Band minimum with Raman-type spin–orbit coupling, in a square lattice with plane group p4

A spin-½ particle in the infinite plane has H = p² + 0.3 p₁σy + 0.05 σz + V, where p₁ and p₂ are the components of −i∇ along ∇x and across it (on the side of ∇y), and

V = 2 C₁ − 2 C₂
C₁ = cos(2x + y) + cos(x − 2y)
C₂ = cos 3x + cos 3y

Lengths are in units of a/2π and energies of (2πħ/a)²/2m, for a square of side a. Reciprocal vectors G = (h, j) have integer entries, and |G|² = h² + j². Bound its least energy E₁ over all Bloch vectors. Γ is the point k = 0.

Bounds are rounded outwards (lower ones down, upper ones up), and squared distances are rounded up. Percentages come from the printed numbers.

Term by term V ≥ −(2×2 + 2×2) = −8, and subdividing the cell proves V ≥ v = −6.65. First bound E₀, the least energy of p² + V, whose eigenfunction is positive and so fully symmetric.

function | t = p² | mean square
f₁ = 1 | 0 | 1
f₂ = cos x cos y | 2 | 1/4
f₃ = cos(2x + y) + cos(x − 2y) | 5 | 1
f₄ = cos 2x cos 2y | 8 | 1/4
f₅ = cos 3x + cos 3y | 9 | 1
f₆ = cos(3x − y) + cos(x + 3y) | 10 | 1
f₇ = cos(4x + 2y) + cos(2x − 4y) | 20 | 1
f₈ = cos(4x − 2y) + cos(2x + 4y) | 20 | 1
f₉ = cos(5x + y) + cos(x − 5y) | 26 | 1

C₁f₁ = f₃
C₂f₁ = f₅
Vf₁ = 2 f₃ − 2 f₅
C₁f₃ = f₁ + f₆ + (1/2) f₇
C₂f₃ = f₂ + f₄ + (1/2) f₈ + (1/2) f₉
Vf₃ = 2 f₁ − 2 f₂ − 2 f₄ + 2 f₆ + f₇ − f₈ − f₉

Orthogonal to f₁ and f₃, p² + V ≥ t + v ≥ 1 − 6.65 = −5.65. So E = −5.651 is a lower bound if the Schur complement of p² + V − E on f₁ and f₃ is nonnegative. Each other function lowers that by at most the product of its couplings over t + v − E, which leaves [[a, b], [b, c]], with
a = 5.651 − 4/8.001 ≥ 5.151
c = 10.651 − 1/1.001 − 1/7.001 − 4/9.001 − 2/19.001 − 1/25.001 ≥ 8.9195
b = 2
As a > 0 and ac ≥ b², E₀ ≥ −5.651. From above, f₁ + u f₃ has energy (4 u + 5 u²)/(1 + u²), and u = −0.35 gives E₀ ≤ −0.701. More functions give −1.32094 ≤ E₀ ≤ −1.32093.

Without V the least energy is min [p² − √(0.09 p² + 0.0025)] = −0.05, so E₁ ≥ −6.7000. Multiplying the minimizing spinor plane wave by that eigenfunction gives E₁ ≤ E₀ − 0.05 ≤ −1.3709. Completing squares, H = (p₁ + 0.15σy)² + p₂² − 0.0225 + 0.05σz + V. A gauge field, even a matrix one, can't bring the kinetic energy below that of the spinor's modulus, so this diamagnetic inequality gives E₁ ≥ E₀ − 0.0225 − 0.05 ≥ −1.3935. Or give a share s of p² to the spin terms and the rest to V, and add the two parts' least energies. These rows include the best of s = 0.1, 0.2, …, 0.9:

s | spin part ≥ | lattice part ≥ | E₁ ≥
0.1 | −0.2278 | −1.4684 | −1.6962
0.3 | −0.0834 | −1.8543 | −1.9377

V's symmetries that keep the two axes, with the spin turned to match, leave 1/2 of the zone, a quadrilateral with corners X = (0, 1/2), X′ = (0, −1/2), M = (1/2, 1/2) and M′ = (1/2, −1/2). Keep 354 spinor waves, and use H ≥ p² − 0.3 |p| − 6.7 on the rest, with |p| ≥ |G| − max |k|, in a Schur complement at energy 0.5, to get a lower matrix. Cut the domain into cells, and let μ be the lower matrix's least eigenvalue at k, which is at most the lowest band there. For any point c, μ − |k − c|² is concave in k, so its least value at the corners bounds the whole cell. With rounded entries, eight triangles give E₁ ≥ −1.4139:

corners | μ there | c | squared distance to c | least difference
(0, 0), X′, (1/8, −1/4) | −1.3818, −1.2857, −1.3472 | (0, −0.15) | 0.0225, 0.1225, 0.0257 | −1.4082
(0, 0), (1/8, −1/4), (1/4, 0) | −1.3818, −1.3472, −1.3639 | (0.09, −0.04) | 0.0097, 0.0454, 0.0272 | −1.3926
X, (0, 0), (1/8, 1/4) | −1.2857, −1.3818, −1.3473 | (0, 0.15) | 0.1225, 0.0225, 0.0257 | −1.4082
X, M, (1/4, 0) | −1.2857, −1.2417, −1.3639 | (0.21, 0.21) | 0.1282, 0.1682, 0.0457 | −1.4139
(1/8, 1/4), (0, 0), (1/4, 0) | −1.3473, −1.3818, −1.3639 | (0.09, 0.04) | 0.0454, 0.0097, 0.0272 | −1.3927
(1/4, 0), X′, M′ | −1.3639, −1.2857, −1.2417 | (0.21, −0.21) | 0.0457, 0.1282, 0.1682 | −1.4139
(1/4, 0), (1/2, 0), M′ | −1.3639, −1.3141, −1.2417 | (0.33, −0.15) | 0.0289, 0.0514, 0.1514 | −1.3931
(1/4, 0), M, (1/2, 0) | −1.3639, −1.2417, −1.3141 | (0.33, 0.15) | 0.0289, 0.1514, 0.0514 | −1.3931

Ritz's value at Γ gives E₁ ≤ −1.381702. The slack is the distance to the best upper bound, as a share of E₀ − E₁ ≈ 0.0608. Now bisect the worst cell repeatedly, each half keeping its parent's bound if that is better. Here the corner values and distances aren't rounded.

method | E₁ ≥ | slack | time
diamagnetic | −1.3935 | 19% | –
sharing, s = 0.1 | −1.6962 | 517% | –
two triangles | −1.5782 | 323% | 0.4 s
eight triangles | −1.4109 | 48% | 2.4 s
30 triangles | −1.3828 | 1.8% | 9.5 s
120 triangles | −1.381729 | 0.044% | 37 s

So −1.381729 ≤ E₁ ≤ −1.381702. The spin terms gain between 1.21 and 1.22 times what they do without V. At other couplings:

spin–orbit terms times | E₀ − E₁ | without V | a near-best k
0.5 | [0.0526, 0.0527] | 0.0500 | (0, 0)
1 | [0.0607, 0.0608] | 0.0500 | (0, 0)
1.5 | [0.0747, 0.0749] | 0.0630 | (0.09, 0)